Frustrating spins 1 on a 5-site fragment of the face-centred cubic lattice

All 5 sites have spin s = 1. H = Σ J Sᵢ·Sⱼ over 5 bonds:
J = 4 on 1–3, 2–4, 4–5
J = 1 on 1–4
J = x on 3–4
As x rises from 0, bound the first point x* at which the ground state's total spin changes.

Bounds are rounded outwards (lower ones down, upper ones up), and the intercepts and slopes of the states' lines are rounded up.

Write H = A + xB. For x ≤ 0, Lieb–Mattis applies to the sublattices {1,2,5} and {3,4}, of spins 3×1 = 3 and 2×1 = 2, so S = 1. Let E be the lowest energy with S = 1, and F that of the other 5 sectors. Certified diagonalization (<0.1 s) gives, at x = 0:
S | multiplets | energy ≥ | slope ⟨B⟩ ≤
0 | 6 | −16.175 | 0.331
1 | 15 | −20.171 | 0.325
2 | 15 | −16.471 | 0.025
3 | 10 | −9.034 | 0.169
4 | 4 | 0.197 | 0.410
The one sector left out has energy ≥ 12.999.

Split B into solvable pieces:
  S₃·S₄ ≥ −1×(1 + 1) = −2
So B ≥ −2. By Weyl, F ≥ −16.471 − 2x while E's state at x = 0 gives E ≤ −20.17 + 0.325x, so x* ≥ 3.699/2.325 ≥ 1.59.

E and F are concave, so they lie above their chords and below their states' lines ⟨A⟩ + x⟨B⟩. The spin holds while one of E's lines is under F's chords, and has changed once one of F's lines is under E's chords.
x = 2: E ≥ −20.188 with line −19.436 − 0.375x, and F ≥ −17.257 (S = 2) with line −15.715 − 0.77x.
  [0, 2] is safe: at worst, at 2, −20.186 < −17.257.

So S = 1 for every x up to 2, and x* is larger, if it exists. Classical spins start to cant near 0.800. Further diagonalization finds a ground state with S = 1 at x = 3, 5 and 10.